Counting pairs by their shells: a lower bound on the ground-state energy of As¹⁹⁺

In As¹⁹⁺, 14 electrons move around a fixed nucleus of charge Z = 33. In atomic units their nonrelativistic Hamiltonian is H = Σ h_i + Σ 1/r_ij, with h = −½∇² − Z/r and the second sum over the 91 pairs. We bound the ground-state energy E in the continuum, by reducing H to a function of how many electrons are in each hydrogenic shell. Working is shown rounded, but the final bounds have been verified in exact and interval arithmetic. Bounds on E are rounded outwards, and the windows between them come from the printed numbers. Some other working uses unrounded values, so its last digits may not match, and a number printed as zero may only be small.

The shells K, L, M, N, O, … of h have n = 1, 2, 3, 4, 5, …, levels −544.5/n², and room for 2n² electrons. An electron in the continuum has h ≥ 0, so it does no better than one in a high shell. Without any repulsion the lowest occupation is K²L⁸M⁴, with the energy −544.5(2 + 8/4 + 4/9) = −2420.0. From above, the hydrogenic state 1s² 2s² 2p⁶ 3s² 3p² ³P adds a repulsion of 421.0. Its orbitals do better with the separate charges 32.6 for 1s, 30.9 for 2s, 28.9 for 2p, 28.2 for 3s and 26.1 for 3p, made orthogonal in order of n, and give E ≤ −2027.1.

A constant repulsion for each type of pair
Name a pair's type A by its two shells, and let Π_A project on the antisymmetric pair states of that type. Let r_A be the largest eigenvalue of r₁₂ within A, and c_AB the norm of its block between A and B. If a state has parts a and b of those types, then with any positive weights y, 2|a||b| ≤ (y_B/y_A)|a|² + (y_A/y_B)|b|². So on any chosen set of types, the matrix of r₁₂ is at most Σ d_A Π_A, with d_A = r_A + Σ c_AB y_B/y_A summed over the other chosen types. Bazley's inequality says that 1/r₁₂ is at least the inverse of that matrix. So 1/r₁₂ ≥ Σ Π_A/d_A, and pairs of the other types keep no repulsion. Then E is at least the lowest energy of any occupation of the shells. Electrons beyond the shells of those types do best to fill the next shells in order, so we consider only occupations in which they do. Each type that we add raises the d of the others.

We quote r and c for Z = 1, rounded up, so that a pair's repulsion is Z/d. Roughly, r² is the sum of the two shells' mean square radii, and the root mean square radius of an s orbital is n√((5n² + 1)/2), or 1.73 for K, 6.48 for L, 14.4 for M and 25.5 for N. If only one occupation mattered, with p_A pairs of type A, the best y_A would be proportional to √p_A/d_A. For each try we optimize the weights against all occupations, to two digits and between 0.000001 and 1.

To choose which types to try at each step, we take the four lowest occupations, less any that lie above the lowest by more than 3% of the window between our two bounds. We rank the types that keep no repulsion in them by their total number of pairs divided by √(n⁴ + n′⁴), a rough measure of r for the shells n and n′. We try adding each of the top three, and the top two together, as far as there are that many. We stop when nothing is left to try, or when every try gains under 0.6% of the window (1.2% if it adds two types).

Start
Take the types that occur in K²L⁸M⁴.
type | r | c to the types above | y
KK | 2.19 | – | 0.45
KL | 6.27 | 0.64 | 1
LL | 9.71 | 0.25, 0.88 | 0.83
KM | 13.62 | 0.27, 1.82, 0.41 | 0.21
LM | 16.81 | 0.16, 0.42, 2.49, 0.71 | 0.49
MM | 23.32 | 0.05, 0.16, 1.26, 0.40, 2.76 | 0.094
The lowest occupation is K²L⁸M⁴, at −2420.0 + 33(1/4.38 + 16/7.89 + 28/12.62 + 8/26.32 + 32/22.87 + 6/51.67) = −2212.3. Next come K²L⁸M³N at −2201.8 and K²L⁸M²N² at −2190.7. In K²L⁸M⁴ the couplings cost most for LL, whose d is 9.71 + (0.25·0.45 + 0.88·1 + 0.41·0.21 + 2.49·0.49 + 1.26·0.094)/0.83 = 12.62.

Step 1
When both of a type's shells are full, each of its pair states is occupied exactly once, so the mean eigenvalue of r₁₂ can replace the largest. That follows from keeping the block of r₁₂ as a matrix and using the convexity of 1/x. The means are 5.55 for KL and 7.72 for LL.

Some couplings are forbidden by the Pauli principle. In K²L⁸M⁴, a pair of type MM can't become LM. A pair's set of types may depend on the other electrons' shells, since those commute with everything that acts on the pair. So we can leave out any type for which they leave no room, and its coupling with it. An outer type then pays nothing for its coupling to a full inner shell, so the weights should fall steeply outwards, until an occupation with an inner hole comes down level with the lowest.
try | r | lowest occupations, within 0.4 | gain
use the means | – | K²L⁸M⁴ | 21.3
drop the forbidden couplings | – | K²L⁷M⁵ and K²L⁸M⁴ | 71.6
So we drop the forbidden couplings. The weights become 1 for KK, 0.017 for KL, 0.000081 for LL, 0.00067 for KM, 0.000014 for LM and 0.000001 for MM. The lowest occupation is K²L⁷M⁵, at −2344.4 + 33(1/2.20 + 14/6.35 + 21/10.16 + 10/59.81 + 35/31.41 + 10/61.96) = −2140.7. Next come K²L⁸M⁴ at −2140.7 and K²L⁸M³N at −2138.9. In K²L⁷M⁵ the couplings cost most for LM, whose d is 16.81 + (2.49·0.000081 + 2.76·0.000001)/0.000014 = 31.41.

Step 2
In K²L⁸M³N, the pairs that keep no repulsion are 2 KN, 8 LN and 3 MN.
try | r | lowest occupations, within 0.4 | gain
add KN | 24.07 | K²L⁸M⁴ and K²L⁷M⁵ | 0.0
add LN | 26.99 | K²L⁸M⁴ and K²L⁷M⁵ | −0.2
add MN | 33.43 | K²L⁷M⁵ and K²L⁸M⁴ | −0.2
add LN and MN | 26.99 and 33.43 | K²L⁸M⁴ and K²L⁷M⁵ | −0.3
use the means | – | K²L⁷M⁵ and K²L⁸M⁴ | 17.8
A negative gain comes only from our limits on the weights, since a new type with y → 0 would cost nothing. So we use the means. The weights become 1 for KK, 0.0056 for KL, 0.000011 for LL, 0.001 for KM, 0.0000048 for LM and 0.000001 for MM. The lowest occupation is K²L⁷M⁵, at −2344.4 + 33(1/2.19 + 14/6.60 + 21/10.91 + 10/23.82 + 35/23.09 + 10/36.57) = −2122.9. Next come K²L⁸M⁴ at −2122.9 and K²L⁸M³N at −2120.7. In K²L⁷M⁵ the couplings cost most for LM, whose d is 16.81 + (2.49·0.000011 + 2.76·0.000001)/0.0000048 = 23.09.

Step 3
In K²L⁸M³N, the pairs that keep no repulsion are 2 KN, 8 LN and 3 MN.
try | r | lowest occupations, within 0.4 | gain
add KN | 24.07 | K²L⁷M⁵ and K²L⁸M⁴ | 0.0
add LN | 26.99 | K²L⁷M⁵ and K²L⁸M⁴ | −0.3
add MN | 33.43 | K²L⁸M⁴ and K²L⁷M⁵ | −0.3
add LN and MN | 26.99 and 33.43 | K²L⁷M⁵ and K²L⁸M⁴ | −0.4
Nothing here helps, so we stop.

The proof
These are the types that we have chosen.
type | r | c to the types above | y
KK | 2.19 | – | 1
KL | 6.27 | 0.64 | 0.0056
LL | 9.71 | 0.25, 0.88 | 0.000011
KM | 13.62 | 0.27, 1.82, 0.41 | 0.001
LM | 16.81 | 0.16, 0.42, 2.49, 0.71 | 0.0000048
MM | 23.32 | 0.05, 0.16, 1.26, 0.40, 2.76 | 0.000001
There are finitely many occupations to compare, and K²L⁷M⁵ is the lowest of them all. So −2122.9 ≤ E ≤ −2027.1, a window of 95.8.

Where the repulsion went
The hydrogenic state's repulsion is 421.0. Replacing ⟨1/r₁₂⟩ by 1/⟨r₁₂⟩ in each of its pair states leaves 337.7. Using one distance for each type leaves 320.6. Paying for the couplings leaves 297.1.

A second case, with the same method and notation
In As¹⁶⁺, 17 electrons move around a fixed nucleus of charge Z = 33. In atomic units their nonrelativistic Hamiltonian is H = Σ h_i + Σ 1/r_ij, with h = −½∇² − Z/r and the second sum over the 136 pairs. We bound the ground-state energy E in the continuum, by reducing H to a function of how many electrons are in each hydrogenic shell.

The shells K, L, M, N, O, … of h have n = 1, 2, 3, 4, 5, …, levels −544.5/n², and room for 2n² electrons. Without any repulsion the lowest occupation is K²L⁸M⁷, with the energy −544.5(2 + 8/4 + 7/9) = −2601.5. From above, the hydrogenic state 1s² 2s² 2p⁶ 3s² 3p⁵ ²P° adds a repulsion of 546.9. Its orbitals do better with the separate charges 32.6 for 1s, 30.9 for 2s, 29 for 2p, 27.8 for 3s and 25.5 for 3p, made orthogonal in order of n, and give E ≤ −2099.7.

We quote r and c for Z = 1, rounded up, so that a pair's repulsion is Z/d. Roughly, r² is the sum of the two shells' mean square radii, and the root mean square radius of an s orbital is n√((5n² + 1)/2), or 1.73 for K, 6.48 for L, 14.4 for M and 25.5 for N.

Start
Take the types within the shells up to L.
type | r | c to the types above | y
KK | 2.19 | – | 0.44
KL | 6.27 | 0.64 | 1
LL | 9.71 | 0.25, 0.88 | 0.9
The lowest occupation is K²L⁸M⁷, at −2601.5 + 33(1/4.16 + 16/7.34 + 28/10.81) = −2436.2. Next come K²L⁷M⁸ at −2390.9 and K²L⁶M⁹ at −2342.6. In K²L⁸M⁷ the couplings cost most for KL, whose d is 6.27 + (0.64·0.44 + 0.88·0.9)/1 = 7.34.

Step 1
In K²L⁸M⁷, the pairs that keep no repulsion are 14 KM, 56 LM and 21 MM.

When both of a type's shells are full, each of its pair states is occupied exactly once, so the mean eigenvalue of r₁₂ can replace the largest. The means are 5.55 for KL and 7.72 for LL.

Some couplings are forbidden by the Pauli principle. In K²L⁸M⁷, a pair of type KL can't become LL.
try | r | lowest occupations, within 0.5 | gain
add KM | 13.62 | K²L⁸M⁷ | 15.6
add LM | 16.81 | K²L⁸M⁷ | 73.4
add MM | 23.32 | K²L⁸M⁷ | 21.3
add LM and MM | 16.81 and 23.32 | K²L⁸M⁷ | 86.2
use the means | – | K²L⁸M⁷ | 27.4
drop the forbidden couplings | – | K²L⁸M⁷ | 29.1
Going by the gain for each type added, we add LM. Of the chosen types, it couples most to LL (c = 2.49) and KL (c = 0.42). The weights become 0.43 for KK, 1 for KL, 0.74 for LL and 0.69 for LM. The lowest occupation is K²L⁸M⁷, at −2601.5 + 33(1/4.37 + 16/7.49 + 28/13.37 + 56/20.19) = −2362.7. Next come K²L⁸M⁶N at −2349.4 and K²L⁸M⁵N² at −2336.0.

Step 2
In K²L⁸M⁷, the pairs that keep no repulsion are 14 KM and 21 MM.
try | r | lowest occupations, within 0.5 | gain
add KM | 13.62 | K²L⁸M⁷ | 13.2
add MM | 23.32 | K²L⁸M⁷ | 12.7
add KM and MM | 13.62 and 23.32 | K²L⁸M⁷ | 25.5
use the means | – | K²L⁸M⁷ | 20.4
drop the forbidden couplings | – | K²L⁸M⁷ and K²L⁷M⁸ | 60.1
So we drop the forbidden couplings. The weights become 1 for KK, 0.12 for KL, 0.0000042 for LL and 0.000001 for LM. The lowest occupation is K²L⁸M⁷, at −2601.5 + 33(1/2.19 + 16/6.27 + 28/10.30 + 56/16.81) = −2302.6. Next come K²L⁷M⁸ at −2302.6 and K²L⁸M⁶N at −2291.8. In K²L⁸M⁷ the couplings cost most for LL, whose d is 9.71 + (2.49·0.000001)/0.0000042 = 10.30.

Step 3
In K²L⁸M⁷, the pairs that keep no repulsion are 14 KM and 21 MM.
try | r | lowest occupations, within 0.5 | gain
add KM | 13.62 | K²L⁸M⁷ and K²L⁷M⁸ | 27.3
add MM | 23.32 | K²L⁸M⁷ and K²L⁷M⁸ | 25.4
add KM and MM | 13.62 and 23.32 | K²L⁸M⁵N² and K²L⁷M⁸ | 49.9
use the means | – | K²L⁸M⁷ and K²L⁷M⁸ | 17.1
Going by the gain for each type added, we add KM. Of the chosen types, it couples most to KL (c = 1.82) and LM (c = 0.71). The weights become 1 for KK, 0.0028 for KL, 0.0000026 for LL, 0.00043 for KM and 0.000001 for LM. The lowest occupation is K²L⁸M⁷, at −2601.5 + 33(1/2.19 + 16/6.55 + 28/10.67 + 14/13.62 + 56/16.81) = −2275.3. Next come K²L⁷M⁸ at −2275.2 and K²L⁸M⁶N at −2269.4.

Step 4
In K²L⁸M⁷, the pairs that keep no repulsion are 21 MM.
try | r | lowest occupations, within 0.5 | gain
add MM | 23.32 | K²L⁸M⁵N² and K²L⁷M⁸ | 22.7
use the means | – | K²L⁷M⁸ and K²L⁸M⁷ | 11.7
So we add MM. Of the chosen types, it couples most to LM (c = 2.76) and LL (c = 1.26). The weights become 1 for KK, 0.0065 for KL, 0.000012 for LL, 0.001 for KM, 0.0000044 for LM and 0.000001 for MM. The lowest occupation is K²L⁸M⁵N², at −2548.6 + 33(1/2.19 + 16/6.55 + 28/10.73 + 10/13.62 + 40/17.44 + 10/23.32) = −2252.7. Next come K²L⁷M⁸ at −2252.7 and K²L⁸M⁶N at −2252.1.

Step 5
In K²L⁸M⁵N², the pairs that keep no repulsion are 4 KN, 16 LN, 10 MN and 1 NN.
try | r | lowest occupations, within 0.5 | gain
add KN | 24.07 | K²L⁸M⁶N, K²L⁷M⁸ and K²L⁸M⁵N² | 0.4
add LN | 26.99 | K²L⁸M⁷, K²L⁸M⁶N and K²L⁷M⁸ | 0.7
add MN | 33.43 | K²L⁷M⁸, K²L⁸M⁷ and K²L⁸M⁶N | 1.0
add LN and MN | 26.99 and 33.43 | K²L⁷M⁸, K²L⁸M⁷ and K²L⁸M⁶N | 1.0
use the means | – | K²L⁷M⁸, K²L⁸M⁵N² and K²L⁸M⁶N | 11.9
So we use the means. The weights become 1 for KK, 0.0034 for KL, 0.000004 for LL, 0.0012 for KM, 0.0000027 for LM and 0.000001 for MM. The lowest occupation is K²L⁷M⁸, at −2525.9 + 33(1/2.19 + 14/6.91 + 21/11.71 + 16/18.78 + 56/21.52 + 28/30.77) = −2240.8. Next come K²L⁸M⁵N² at −2240.7 and K²L⁸M⁶N at −2240.5. In K²L⁷M⁸ the couplings cost most for LM, whose d is 16.81 + (2.49·0.000004 + 2.76·0.000001)/0.0000027 = 21.52.

Step 6
In K²L⁸M⁵N², the pairs that keep no repulsion are 4 KN, 16 LN, 10 MN and 1 NN.
try | r | lowest occupations, within 0.5 | gain
add KN | 24.07 | K²L⁷M⁸, K²L⁸M⁵N² and K²L⁸M⁶N | 0.0
add LN | 26.99 | K²L⁷M⁸, K²L⁸M⁶N and K²L⁸M⁵N² | −0.2
add MN | 33.43 | K²L⁷M⁸, K²L⁸M⁶N and K²L⁸M⁵N² | −0.2
add LN and MN | 26.99 and 33.43 | K²L⁷M⁸, K²L⁸M⁶N and K²L⁸M⁵N² | −0.3
A negative gain comes only from our limits on the weights, since a new type with y → 0 would cost nothing. The gain is small, so we stop.

The proof
These are the types that we have chosen.
type | r | c to the types above | y
KK | 2.19 | – | 1
KL | 6.27 | 0.64 | 0.0034
LL | 9.71 | 0.25, 0.88 | 0.000004
KM | 13.62 | 0.27, 1.82, 0.41 | 0.0012
LM | 16.81 | 0.16, 0.42, 2.49, 0.71 | 0.0000027
MM | 23.32 | 0.05, 0.16, 1.26, 0.40, 2.76 | 0.000001
There are finitely many occupations to compare, and K²L⁷M⁸ is the lowest of them all. So −2240.8 ≤ E ≤ −2099.7, a window of 141.1.

Where the repulsion went
The hydrogenic state's repulsion is 546.9. Replacing ⟨1/r₁₂⟩ by 1/⟨r₁₂⟩ in each of its pair states leaves 438.4. Using one distance for each type leaves 403.5. Paying for the couplings leaves 362.7. The occupation K²L⁷M⁸ then lies another 2.0 below K²L⁸M⁷.

A third case, with the same method and notation
In Ge¹³⁺, 19 electrons move around a fixed nucleus of charge Z = 32. In atomic units their nonrelativistic Hamiltonian is H = Σ h_i + Σ 1/r_ij, with h = −½∇² − Z/r and the second sum over the 171 pairs. We bound the ground-state energy E in the continuum, by reducing H to a function of how many electrons are in each hydrogenic shell.

The shells K, L, M, N, O, … of h have n = 1, 2, 3, 4, 5, …, levels −512/n², and room for 2n² electrons. Without any repulsion the lowest occupation is K²L⁸M⁹, with the energy −512(2 + 8/4 + 9/9) = −2560.0. From above, the hydrogenic state 1s² 2s² 2p⁶ 3s² 3p⁶ 3d ²D adds a repulsion of 627.3. Its orbitals do better with the separate charges 31.6 for 1s, 29.8 for 2s, 28 for 2p, 26.5 for 3s, 24.1 for 3p and 20.3 for 3d, made orthogonal in order of n, and give E ≤ −1994.2.

Start
Take the types that occur in K²L⁸M⁹.
type | r | c to the types above | y
KK | 2.19 | – | 0.46
KL | 6.27 | 0.64 | 1
LL | 9.71 | 0.25, 0.88 | 0.76
KM | 13.62 | 0.27, 1.82, 0.41 | 0.44
LM | 16.81 | 0.16, 0.42, 2.49, 0.71 | 0.84
MM | 23.32 | 0.05, 0.16, 1.26, 0.40, 2.76 | 0.39
The lowest occupation is K²L⁸M⁹, at −2560.0 + 32(1/4.59 + 16/8.45 + 28/14.66 + 18/20.46 + 72/21.30 + 36/32.64) = −2259.7. Next come K²L⁸M⁸N at −2257.8 and K²L⁸M⁷N² at −2254.9. In K²L⁸M⁹ the couplings cost most for LL, whose d is 9.71 + (0.25·0.46 + 0.88·1 + 0.41·0.44 + 2.49·0.84 + 1.26·0.39)/0.76 = 14.66.

Step 1
In K²L⁸M⁸N, the pairs that keep no repulsion are 2 KN, 8 LN and 8 MN.

When both of a type's shells are full, each of its pair states is occupied exactly once, so the mean eigenvalue of r₁₂ can replace the largest. The means are 5.55 for KL and 7.72 for LL.

Some couplings are forbidden by the Pauli principle. In K²L⁸M⁹, a pair of type MM can't become LM.
try | r | lowest occupations, within 0.6 | gain
add KN | 24.07 | K²L⁸M⁹ | 0.0
add LN | 26.99 | K²L⁸M⁹ | 0.0
add MN | 33.43 | K²L⁸M⁹ | 0.0
add LN and MN | 26.99 and 33.43 | K²L⁸M⁹ | 0.0
use the means | – | K²L⁸M⁹ | 16.2
drop the forbidden couplings | – | K²L⁸M⁵N⁴, K²L⁷M¹⁰ and K²L⁸M⁴N⁵ | 82.6
So we drop the forbidden couplings. The weights become 1 for KK, 0.0052 for KL, 0.0000078 for LL, 0.0011 for KM, 0.0000033 for LM and 0.000001 for MM. The lowest occupation is K²L⁸M⁵N⁴, at −2460.4 + 32(1/2.19 + 16/6.66 + 28/10.93 + 10/13.62 + 40/17.65 + 10/23.32) = −2177.1. Next come K²L⁷M¹⁰ at −2177.1 and K²L⁸M⁴N⁵ at −2176.9. In K²L⁸M⁵N⁴ the couplings cost most for LL, whose d is 9.71 + (2.49·0.0000033 + 1.26·0.000001)/0.0000078 = 10.93.

Step 2
In K²L⁸M⁵N⁴, the pairs that keep no repulsion are 8 KN, 32 LN, 20 MN and 6 NN.
try | r | lowest occupations, within 0.6 | gain
add KN | 24.07 | K²L⁷M¹⁰, K²L⁸M⁶N³ and K²L⁸M⁵N⁴ | 1.9
add LN | 26.99 | K²L⁷M¹⁰, K²L⁸M⁷N² and K²L⁸M⁸N | 3.6
add MN | 33.43 | K²L⁷M¹⁰, K²L⁸M⁶N³, K²L⁸M⁷N² and 2 more | 4.3
add LN and MN | 26.99 and 33.43 | K²L⁷M¹⁰, K²L⁸M⁷N² and K²L⁸M⁸N | 4.7
use the means | – | K²L⁷M¹⁰ and K²L⁸M⁵N⁴ | 11.5
So we use the means. The weights become 1 for KK, 0.0032 for KL, 0.0000031 for LL, 0.0012 for KM, 0.0000023 for LM and 0.000001 for MM. The lowest occupation is K²L⁷M¹⁰, at −2488.9 + 32(1/2.19 + 14/6.95 + 21/11.96 + 20/18.48 + 70/21.37 + 45/29.67) = −2165.7. Next come K²L⁸M⁵N⁴ at −2165.6 and K²L⁸M⁴N⁵ at −2165.1. In K²L⁷M¹⁰ the couplings cost most for LM, whose d is 16.81 + (2.49·0.0000031 + 2.76·0.000001)/0.0000023 = 21.37.

Step 3
In K²L⁸M⁵N⁴, the pairs that keep no repulsion are 8 KN, 32 LN, 20 MN and 6 NN.
try | r | lowest occupations, within 0.6 | gain
add KN | 24.07 | K²L⁸M⁵N⁴, K²L⁷M¹⁰ and K²L⁸M⁶N³ | 0.1
add LN | 26.99 | K²L⁸M⁵N⁴, K²L⁷M¹⁰ and K²L⁸M⁶N³ | 0.1
add MN | 33.43 | K²L⁷M¹⁰, K²L⁸M⁵N⁴ and K²L⁸M⁶N³ | 0.1
add LN and MN | 26.99 and 33.43 | K²L⁸M⁵N⁴, K²L⁷M¹⁰ and K²L⁸M⁶N³ | 0.1
The gain is small, so we stop.

The proof
These are the types that we have chosen.
type | r | c to the types above | y
KK | 2.19 | – | 1
KL | 6.27 | 0.64 | 0.0032
LL | 9.71 | 0.25, 0.88 | 0.0000031
KM | 13.62 | 0.27, 1.82, 0.41 | 0.0012
LM | 16.81 | 0.16, 0.42, 2.49, 0.71 | 0.0000023
MM | 23.32 | 0.05, 0.16, 1.26, 0.40, 2.76 | 0.000001
There are finitely many occupations to compare, and K²L⁷M¹⁰ is the lowest of them all. So −2165.7 ≤ E ≤ −1994.2, a window of 171.5.

Where the repulsion went
The hydrogenic state's repulsion is 627.3. Replacing ⟨1/r₁₂⟩ by 1/⟨r₁₂⟩ in each of its pair states leaves 504.4. Using one distance for each type leaves 451.7. Paying for the couplings leaves 406.2. The occupation K²L⁷M¹⁰ then lies another 11.9 below K²L⁸M⁹.

A fourth case, with the same method and notation
In Ge⁸⁺, 24 electrons move around a fixed nucleus of charge Z = 32. In atomic units their nonrelativistic Hamiltonian is H = Σ h_i + Σ 1/r_ij, with h = −½∇² − Z/r and the second sum over the 276 pairs. We bound the ground-state energy E in the continuum, by reducing H to a function of how many electrons are in each hydrogenic shell.

The shells K, L, M, N, O, … of h have n = 1, 2, 3, 4, 5, …, levels −512/n², and room for 2n² electrons. Without any repulsion the lowest occupation is K²L⁸M¹⁴, with the energy −512(2 + 8/4 + 14/9) = −2844.4. From above, the hydrogenic state 1s² 2s² 2p⁶ 3s² 3p⁶ 3d⁶ ⁵D adds a repulsion of 926.5. Its orbitals do better with the separate charges 31.6 for 1s, 29.7 for 2s, 27.9 for 2p, 26 for 3s, 23.2 for 3p and 17.8 for 3d, made orthogonal in order of n, and give E ≤ −2043.4.

Start
Take the types that occur in K²L⁸M¹⁴.
type | r | c to the types above | y
KK | 2.19 | – | 0.46
KL | 6.27 | 0.64 | 1
LL | 9.71 | 0.25, 0.88 | 0.75
KM | 13.62 | 0.27, 1.82, 0.41 | 0.48
LM | 16.81 | 0.16, 0.42, 2.49, 0.71 | 0.9
MM | 23.32 | 0.05, 0.16, 1.26, 0.40, 2.76 | 0.45
The occupation K²L⁸M¹⁴ now has the energy −2844.4 + 32(1/4.63 + 16/8.55 + 28/15.04 + 28/20.02 + 112/21.19 + 91/31.77) = −2412.5. The lowest occupation is K²L⁸M¹⁰N⁴, at −2744.9 + 32(1/4.63 + 16/8.55 + 28/15.04 + 20/20.02 + 80/21.19 + 45/31.77) = −2420.4. Next come K²L⁸M¹¹N³ at −2420.0 and K²L⁸M⁹N⁵ at −2419.9. In K²L⁸M¹⁰N⁴ the couplings cost most for LL, whose d is 9.71 + (0.25·0.46 + 0.88·1 + 0.41·0.48 + 2.49·0.9 + 1.26·0.45)/0.75 = 15.04.

Step 1
In K²L⁸M¹⁰N⁴, the pairs that keep no repulsion are 8 KN, 32 LN, 40 MN and 6 NN.

When both of a type's shells are full, each of its pair states is occupied exactly once, so the mean eigenvalue of r₁₂ can replace the largest. The means are 5.55 for KL and 7.72 for LL.

Some couplings are forbidden by the Pauli principle. In K²L⁸M¹⁴, a pair of type MM can't become LM.
try | r | lowest occupations, within 0.9 | gain
add KN | 24.07 | K²L⁸M¹¹N³, K²L⁸M¹⁰N⁴ and K²L⁸M¹²N² | 1.7
add LN | 26.99 | K²L⁸M¹²N² and K²L⁸M¹³N | 4.3
add MN | 33.43 | K²L⁸M¹³N, K²L⁸M¹²N², K²L⁸M¹⁴ and 1 more | 6.7
add LN and MN | 26.99 and 33.43 | K²L⁸M¹³N, K²L⁸M¹²N², K²L⁸M¹⁴ and 1 more | 6.7
use the means | – | K²L⁸M¹⁰N⁴ and K²L⁸M¹¹N³ | 15.5
drop the forbidden couplings | – | K²L⁸M⁵N⁹, KL⁸M¹⁵, K²L⁸M⁴N¹⁰ and 2 more | 81.9
So we drop the forbidden couplings. The weights become 1 for KK, 0.0011 for KL, 0.0000062 for LL, 0.00023 for KM, 0.0000028 for LM and 0.000001 for MM. The lowest occupation is K²L⁸M⁵N⁹, at −2620.4 + 32(1/2.19 + 16/6.65 + 28/11.04 + 10/13.62 + 40/17.80 + 10/23.32) = −2338.5. Next come KL⁸M¹⁵ at −2338.5 and K²L⁸M⁴N¹⁰ at −2338.2. In K²L⁸M⁵N⁹ the couplings cost most for LL, whose d is 9.71 + (2.49·0.0000028 + 1.26·0.000001)/0.0000062 = 11.04.

Step 2
In K²L⁸M⁵N⁹, the pairs that keep no repulsion are 18 KN, 72 LN, 45 MN and 36 NN.
try | r | lowest occupations, within 0.9 | gain
add LN | 26.99 | K²L⁷M¹⁴N, K²L⁸M⁹N⁵, K²L⁷M¹⁵ and 3 more | 17.0
add MN | 33.43 | K²L⁷M¹⁵, K²L⁸N¹⁴, K²L⁸MN¹³ and 2 more | 11.4
add NN | 42.95 | K²L⁸M⁷N⁷, K²L⁸M⁸N⁶, K²L⁷M¹³N² and 1 more | 8.4
add LN and MN | 26.99 and 33.43 | K²L⁷M¹⁵, K²L⁸M⁸N⁶, K²L⁸M⁹N⁵ and 2 more | 21.5
use the means | – | K²L⁷M¹¹N⁴, K²L⁸M⁵N⁹, K²L⁷M¹⁰N⁵ and 2 more | 12.7
Going by the gain for each type added, we add LN. Of the chosen types, it couples most to LM (c = 3.80) and MM (c = 1.84). The weights become 1 for KK, 0.0012 for KL, 0.0000079 for LL, 0.00048 for KM, 0.0000058 for LM, 0.000003 for MM and 0.000001 for LN. The lowest occupation is K²L⁷M¹⁴N, at −2748.4 + 32(1/2.19 + 14/7.01 + 21/12.15 + 28/18.18 + 98/22.28 + 91/29.27 + 7/62.84) = −2321.5. Next come K²L⁸M⁹N⁵ at −2321.4 and K²L⁷M¹⁵ at −2321.1.

Step 3
In K²L⁷M¹⁴N, the pairs that keep no repulsion are 2 KN and 14 MN.
try | r | lowest occupations, within 0.9 | gain
add KN | 24.07 | K²L⁸M⁹N⁵, KL⁸M¹⁵, K²L⁷M¹⁴N and 2 more | 1.2
add MN | 33.43 | K²L⁷M¹⁵, K²L⁸M⁸N⁶, K²L⁸M⁹N⁵ and 2 more | 4.5
add NN | 42.95 | K²L⁸M¹⁰N⁴, K²L⁸M⁹N⁵, K²L⁷M¹⁴N and 3 more | 0.6
add KN and MN | 24.07 and 33.43 | K²L⁸M⁹N⁵, K²L⁷M¹⁵, K²L⁸M⁸N⁶ and 3 more | 4.7
use the means | – | K²L⁷M¹³N², K²L⁷M¹²N³, K²L⁸M⁸N⁶ and 2 more | 4.9
So we use the means. The weights become 1 for KK, 0.0013 for KL, 0.0000074 for LL, 0.00071 for KM, 0.0000082 for LM, 0.0000048 for MM and 0.000001 for LN. The lowest occupation is K²L⁷M¹³N², at −2723.6 + 32(1/2.19 + 14/7.27 + 21/13.43 + 26/16.96 + 91/21.14 + 78/28.42 + 14/74.75) = −2316.7. Next come K²L⁷M¹²N³ at −2316.7 and K²L⁸M⁸N⁶ at −2316.6. In K²L⁷M¹³N² the couplings cost most for LM, whose d is 16.81 + (2.49·0.0000074 + 2.76·0.0000048 + 3.80·0.000001)/0.0000082 = 21.14.

Step 4
In K²L⁷M¹³N², the pairs that keep no repulsion are 4 KN, 26 MN and 1 NN.
try | r | lowest occupations, within 0.9 | gain
add KN | 24.07 | K²L⁷M¹³N², K²L⁸M⁹N⁵, K²L⁸M⁸N⁶ and 3 more | 0.5
add MN | 33.43 | K²L⁷M¹⁴N, K²L⁸M⁶N⁸, K²L⁷M¹⁵ and 4 more | 4.0
add NN | 42.95 | K²L⁷M¹³N², K²L⁷M¹²N³, K²L⁸M⁹N⁵ and 1 more | −0.1
add KN and MN | 24.07 and 33.43 | K²L⁷M¹⁴N, K²L⁸M⁷N⁷, K²L⁷M¹⁵ and 5 more | 4.0
A negative gain comes only from our limits on the weights, since a new type with y → 0 would cost nothing. Going by the gain for each type added, we add MN. Of the chosen types, it couples most to MM (c = 5.37) and LN (c = 2.25). The weights become 1 for KK, 0.0034 for KL, 0.000021 for LL, 0.002 for KM, 0.000023 for LM, 0.000014 for MM, 0.000001 for LN and 0.0000014 for MN. The lowest occupation is K²L⁷M¹⁴N, at −2748.4 + 32(1/2.19 + 14/7.35 + 21/13.38 + 28/16.73 + 98/21.03 + 91/28.52 + 7/165.35 + 14/115.84) = −2312.7. Next come K²L⁸M⁶N⁸ at −2312.6 and K²L⁷M¹⁵ at −2312.6.

Step 5
In K²L⁷M¹⁴N, the pairs that keep no repulsion are 2 KN.
try | r | lowest occupations, within 0.9 | gain
add KN | 24.07 | K²L⁷M¹⁴N, K²L⁸M⁷N⁷, K²L⁷M¹⁵ and 5 more | 0.0
add NN | 42.95 | K²L⁷M¹⁴N, K²L⁷M¹⁵, K²L⁸M⁷N⁷ and 3 more | −0.1
add KN and NN | 24.07 and 42.95 | K²L⁷M¹⁴N, K²L⁷M¹⁵, K²L⁸M⁷N⁷ and 3 more | −0.1
The gain is small, so we stop.

The proof
These are the types that we have chosen.
type | r | c to the types above | y
KK | 2.19 | – | 1
KL | 6.27 | 0.64 | 0.0034
LL | 9.71 | 0.25, 0.88 | 0.000021
KM | 13.62 | 0.27, 1.82, 0.41 | 0.002
LM | 16.81 | 0.16, 0.42, 2.49, 0.71 | 0.000023
MM | 23.32 | 0.05, 0.16, 1.26, 0.40, 2.76 | 0.000014
LN | 26.99 | 0.10, 0.24, 1.05, 0.44, 3.80, 1.84 | 0.000001
MN | 33.43 | 0.05, 0.12, 0.78, 0.21, 1.65, 5.37, 2.25 | 0.0000014
There are finitely many occupations to compare, and K²L⁷M¹⁴N is the lowest of them all. So −2312.7 ≤ E ≤ −2043.4, a window of 269.3.

Where the repulsion went
The hydrogenic state's repulsion is 926.5. Replacing ⟨1/r₁₂⟩ by 1/⟨r₁₂⟩ in each of its pair states leaves 752.6. Using one distance for each type leaves 626.8. Paying for the couplings leaves 549.5. The occupation K²L⁷M¹⁴N then lies another 17.7 below K²L⁸M¹⁴.